Six spin-polarized electrons on Haldane's sphere at 2l = 25 with gate-screened repulsion

N = 6 spin-polarized electrons share the 26 orbitals of one Landau level on a sphere, a finite shell with l = 25/2. That is the value 2l = 5 N − 5 of Laughlin's ν = 1/5 state. With n_m the number of pairs of angular momentum 2l − m (m odd), and Haldane's pseudopotentials V_m as coefficients,
H = 0.2528 n₁ + 0.1091 n₃ + 0.0678 n₅ + 0.0489 n₇ + 0.0384 n₉ + 0.0318 n₁₁ + 0.0275 n₁₃ + 0.0246 n₁₅ + 0.0225 n₁₇ + 0.0211 n₁₉ + 0.0201 n₂₁ + 0.0195 n₂₃ + 0.0193 n₂₅.
These are the rounded values for 1/r − 1/√(r² + 16) (in units of e²/εℓ) in the n = 0 Landau level, with r the chord in magnetic lengths ℓ and radius √(25/2). There is no neutralizing background. Bound the ground-state energy E.

Bounds are rounded outwards (lower ones down, upper ones up), and the certificate's constant down. Gaps come from the printed numbers, and the shares of the excess are rounded to sum to 100%.

The 13 numbers n_m ≥ 0 sum to 15. Spread evenly over the pair states they give 1.2108, the mean energy of all 230,230 states. The occupations 10000000000111100000000001 of the L_z orbitals give E ≤ 0.8079. An unrestricted determinant (0.1 s) gives E ≤ 0.7096. The best vector in 5,444 occupation states (0.2 s) gives E ≤ 0.6648. Gaps to the best upper bound are given as shares of the 0.5460 gained below that mean.

Minimizing ⟨H⟩ over mean n_m, under conditions that every state obeys, bounds E from below. The rank-k density multipole has the square G_k = 6 + 2 Σ R_k(m) n_m ≥ 0, where the 6j symbol in R_k(m) = 26(−1)^m{25/2 25/2 25−m; 25/2 25/2 k} makes it a polynomial in x = (25 − m)(26 − m)/337.5 − 1: R₁ = x, R₂ = (675 x² + 2 x − 225)/448.
With G₁ alone, the minimum 0.5728 has n₉ = 450/31 and n₁₁ = 15/31, where R₁ ≈ −0.194, −0.378 and G₁ = 0. Dually, with rounded multipliers, every V_m ≥ 0.0453 + 0.0359 R₁, and Σ R_k n_m ≥ −3, so E ≥ 15·0.0453 − 3·0.0359 ≥ 0.5718.
With G₁ and G₂ alone, the minimum 0.6362 has n₇ ≈ 11.17, n₉ ≈ 0.851 and n₂₅ ≈ 2.98, where R₂ ≈ −0.502, −0.446, 1.000 and G₁ = G₂ = 0. Dually, again with rounded multipliers, every V_m ≥ 0.0569 + 0.0553 R₁ + 0.0176 R₂, so E ≥ 15·0.0569 − 3·0.0729 ≥ 0.6348.
With G₁, …, G₃ alone, the minimum 0.6365 has n₇ ≈ 11.29, n₉ ≈ 0.659, n₂₃ ≈ 1.81 and n₂₅ ≈ 1.24, where R₃ ≈ −0.028, 0.270, −0.895, −1.000 and G₁ = G₂ = G₃ = 0.
Each row gives the bound, and the multipole that its minimum violates most, both from unrounded n_m.
conditions | E ≥ | gap | worst multipole | time
G_k, k ≤ 1 | 0.5728 | 17% | G₂ = −7.2 | <1 ms
G_k, k ≤ 2 | 0.6362 | 5.2% | G₁₇ = −6.2 | <1 ms
G_k, k ≤ 3 | 0.6365 | 5.2% | G₁₁ = −1.4 | <1 ms
G_k, k ≤ 4 | 0.6365 | 5.2% | G₁₁ = −1.4 | 1 ms
G_k, k ≤ 5 | 0.6365 | 5.2% | G₁₁ = −1.4 | 1 ms
G_k, k ≤ 6 | 0.6365 | 5.2% | G₁₁ = −1.4 | 1 ms
G_k, k ≤ 8 | 0.6365 | 5.2% | G₁₁ = −1.0 | 1 ms
G_k, k ≤ 10 | 0.6365 | 5.2% | G₁₁ = −1.0 | 2 ms
G_k, k ≤ 12 | 0.6366 | 5.2% | G₁₆ = −1.8 | 3 ms
G_k, k ≤ 16 | 0.6369 | 5.1% | G₁₇ = −0.75 | 5 ms
G_k, k ≤ 20 | 0.6375 | 5.0% | all ≥ 0 | 9 ms
Onsager's choice, subtracting the potential's own multipole expansion, gives −1.0192 (gap 308%).

A rounded certificate for the full linear program subtracts
0.0334 G₁ + 0.0124 G₂ + 0.0006 G₁₁ + 0.0012 G₁₆ + 0.0008 G₁₇
from H, leaving the constant −0.290400 and pair energies ≥ 0.061700. So E ≥ 15·0.061700 − 0.290400 ≥ 0.6351. The best trial state's excess of 0.0297 over that sits, by unrounded values, in G₂ (22%), G₁₆ (14%), G₁₁ (13%), n₁₁ (9%), G₁₇ (9%) and n₁₃ (7%), with the other 26% in smaller terms. The unrounded certificate, which isn't printed, proves the stronger 0.6375.

For cubic O, O†O + OO† has no three-body part, so it constrains the n_m too. Its positivity for O = a†a†a† (T1: 33 blocks up to 4×4, 60 ms) leaves the bound as it is. Adding O = a†a†a (T2: 37 blocks up to 13×13, 0.2 s) gives 0.6571 (gap 1.4%). In all, 0.6571 ≤ E ≤ 0.6648, with the lower bound from the run with T2, whose own certificate isn't printed.

The mean n_m for m ≤ 19 at each optimum, and the structure factor from all the unrounded n_m (uncertified):
m | x | spread evenly | linear program | + T1, T2 | best trial
1 | 0.78 | 2.26 | 0 | 0.00 | 4×10⁻⁵
3 | 0.50 | 2.08 | 0 | 0.00 | 0.10
5 | 0.24 | 1.89 | 0.19 | 3.18 | 3.71
7 | 0.01 | 1.71 | 10.86 | 5.04 | 3.97
9 | −0.19 | 1.52 | 0.88 | 2.44 | 2.33
11 | −0.38 | 1.34 | 0 | 1.01 | 1.11
13 | −0.54 | 1.15 | 0 | 0.24 | 0.56
15 | −0.67 | 0.97 | 0 | 0.00 | 0.41
17 | −0.79 | 0.78 | 0 | 0.36 | 0.47
19 | −0.88 | 0.60 | 0 | 0.68 | 0.66
G_k/6 for k = 1, …, 12, linear program: 0, 0, 0.03, 3.32, 0.34, 0.53, 0.11, 2.49, 1.04, 0.67, 0, 1.46.
+ T1, T2: 0.00, 0.07, 0.37, 2.39, 0.85, 0.69, 0.76, 1.14, 1.14, 1.03, 0.98, 1.05.
Best trial: 0.00, 0.09, 0.48, 2.08, 1.01, 0.81, 0.71, 1.03, 1.10, 1.13, 1.08, 1.01.

Adding ⟨H⟩ ≤ 0.6649 (just above the upper bound) and extremizing each quantity proves that every ground state has ⟨n₁⟩ ≤ 0.07, ⟨n₃⟩ ≤ 0.48, 9.04 ≤ ⟨G₄⟩ ≤ 15.88 and G₁ ≤ 0.224. As L(L + 1) = 168.75 G₁, its angular momentum is L ≤ 5, out of a possible 60.